The mixture A₂B in a two-dimensional trap, with Coulomb forces

Two bosons A of mass 4 and one particle B of mass 1 move in ℝ², each with p²/2m + ½mx² (ħ = ω = 1). A pair at distance r has V = 4/r for AA and V = 2/r for AB. E is the ground-state energy.

Bounds, including those on the pairs' levels, are rounded outwards (lower ones down, upper ones up). The gap and its percentage come from the printed numbers.

The total mass is 8 + 1 = 9. Post's identity makes H − 1 a sum of pair terms ½wp² + ½kr² + V, with k = mm′/9 and w = (m + m′)²/(9mm′). Bazley's projection certifies their levels.
pair | number | k | w | √(wk) | first order | level ≥
AA | 1 | 16/9 | 4/9 | 0.8889 | 0.8889 + 10.0265 | 5.3403
AB | 2 | 4/9 | 25/36 | 0.5556 | 0.5556 + 3.1707 | 2.2890
So E ≥ 1 + 5.3403 + 2 × 2.2890 = 10.9183.

The internal kinetic energy of A₂ can be reshared, since any normalized mix of pᵢ − P/N, pⱼ − P′/N′ and two species' relative momentum is conjugate to r, with P and P′ their total momenta. A share s from N bosons of total mass M gives like pairs w = 4s/M, and n unlike pairs √w = Σ√(s(N − 1)²/Mn) + √((M + M′)²/9MM′n). A gives 0.89 (was 8/9) to AA and 0.11 (was 1/9) to AB (0.31 s to optimize).
pair | w, rounded down | √(wk) | first order | level ≥
AA | 0.89 × 1/2 ≥ 0.44500 | 0.8894 | 0.8894 + 10.0234 | 5.3408
AB | [√(0.11 × 1/16) + √(9/16)]² ≥ 0.69374 | 0.5553 | 0.5553 + 3.1715 | 2.2888
Now E ≥ 1 + 5.3408 + 2 × 2.2888 = 10.9184.

From above take exp(−½Σar²), with a = 0.32 for AA and 0.14 for AB. A pair has ⟨r²⟩ = R and ⟨1/r⟩ = √(π/R), where R is its resistance in a network of conductances a. Modes within A have stiffness 2 × 0.32 + 1 × 0.14 = 0.78. Energies are rounded up.
pair | R | (1/2)a(1/m + 1/m′) | (1/2)kR | ⟨V⟩ | all such pairs
AA | 2/0.78 ≈ 2.564103 | 0.0800 | 2.2793 | 4.4276 | 6.7869
AB | (1/2)/0.78 + 1/0.2800 ≈ 4.2125 | 0.0875 | 0.9362 | 1.7272 | 5.5018
With the centre of mass, E ≤ 13.2887.

So 10.9184 ≤ E ≤ 13.2887. The gap 2.3703 is 30% of the trial state's Σ|⟨V⟩| = 7.88, and resharing gained little. Gaussians of the unrounded widths overshoot the reshared levels by totals of 1.4529 for AA and 0.9139 for AB, leaving 0.0035 for the trial state's extra kinetic energy and rounding.

Scaling every V gives:
V for AB | A's share to AB | Post | reshared | upper
0.4/r | 0.11 | 5.438 | 5.438 | 5.770
8/r | 0.11 | 23.418 | 23.418 | 31.417